Dicke model of 10 qubits with a direct dipole coupling

N = 10 qubits with Pauli matrices X, Y, Z couple to an untruncated mode through q = a + a† and y = ΣXᵢ/√N. In units of a's quantum,
H = a†a + ΣZᵢ + 0.5qy + 0.1y².
Enclose the ground energy E over all spin sectors, and ⟨q²⟩.

Bounds and percentage ranges are rounded outwards (lower ends down, upper ends up), and product states' energies are rounded up. Gaps and percentage errors come from the printed numbers.

With |A|² = A†A, a†a = |a − a†|²/4 + q²/4 − 1/2, so the commuting coordinates x = (q, y) have the potential xᵀKx/4, with K = [1, 1; 1, 0.4]. The qubits' splitting is Δ = 2. If their total spin were an oscillator (Holstein–Primakoff), the squared frequencies would be the eigenvalues of diag(1, 2)(K + diag(0, 2)), so z² − 5.8z + 2.8 = 0 and z ≈ 0.531, 5.27. The unrounded roots estimate E as (Σ√z − 3)/2 − 10 ≈ −9.987829. A product state with ⟨X⟩ = 0, and each mode in its best Gaussian state, gives E ≤ −9.90000. Ritz's method on 891 permutation-symmetric states about it gives E ≤ −9.98787, a gain of C ≈ 0.0879.

From below, subtract |A|²/4 for one operator A on each mode and each qubit, as if the ground state were a Gaussian in x.
For a: A = (a − a†) + 0.88q + 0.33y. Its commutator leaves (0.88 − 1)/2 = −0.06.
For a qubit: A = −icY + 1.41(X − y/√10) + (0.46q + 1.5y)/√10. Its own X has the weight 1.41 + (1.5 − 1.41)/10 = 1.419, so c = 2/1.419 ≈ 1.409443 makes the commutator supply Z. In the sum over the group, Σ(X − y/√N)² = N − y² and its cross terms cancel, so the group costs 10(c² + 1.41²)/4 ≤ 9.93658.
Let W's rows be the linear forms in x that end each A. What is left of K is
K + diag(0, 1.41²) − WᵀW = [0.014, 0.0196; 0.0196, 0.0292].
That is positive semidefinite, with the nonzero pivots 0.014, 0.0018, so E ≥ −0.06 − 9.93658 = −9.99658.

With more digits, and with parts of W left out:
restriction | lower bound | gap/C | time
no x in the mode's A (adiabatic) | −10.405 | 4.7 | 10 ms
W diagonal | −10.513 | 6.0 | 10 ms
no q in the qubits' A | −10.162 | 2.0 | 10 ms
no y in the mode's A | −10.024 | 0.41 | 10 ms
no restriction | −9.98828 | 0.0047 | 10 ms
The oscillator estimate is too high by 0.046% to 0.52% of C.

Re-optimized squares give H + 0.01q² ≥ −9.97568 and H − 0.01q² ≥ −10.00132. Subtracting E ≤ −9.98787 and dividing shows 1.219 ≤ ⟨q²⟩ ≤ 1.345 in the ground state, where a's vacuum has 1.

With one thing changed, and C taken afresh in each row:
change | product state's ⟨X⟩ | its energy | oscillator estimate | E | gap/C
mode–qubit couplings × 0.25 | 0 | −9.9000000 | −9.9090608 | [−9.9087369, −9.9087324] | 5.2e-4
× 0.5 | 0 | −9.900000 | −9.923034 | [−9.922885, −9.922862] | 0.0010
× 0.75 | 0 | −9.900000 | −9.948061 | [−9.948191, −9.948091] | 0.0021
× 1.5 | 0 | −9.900 | −10.187 | [−10.177, −10.162] | 0.057
× 2 | 0.836 | −11.747 | unstable | [−12.061, −11.823] | 3.1
each N × 4 | 0 | −39.90000 | −39.98783 | [−39.98795, −39.98783] | 0.0014
each N × 20 | 0 | −199.900000 | −199.987829 | [−199.987853, −199.987831] | 2.5e-4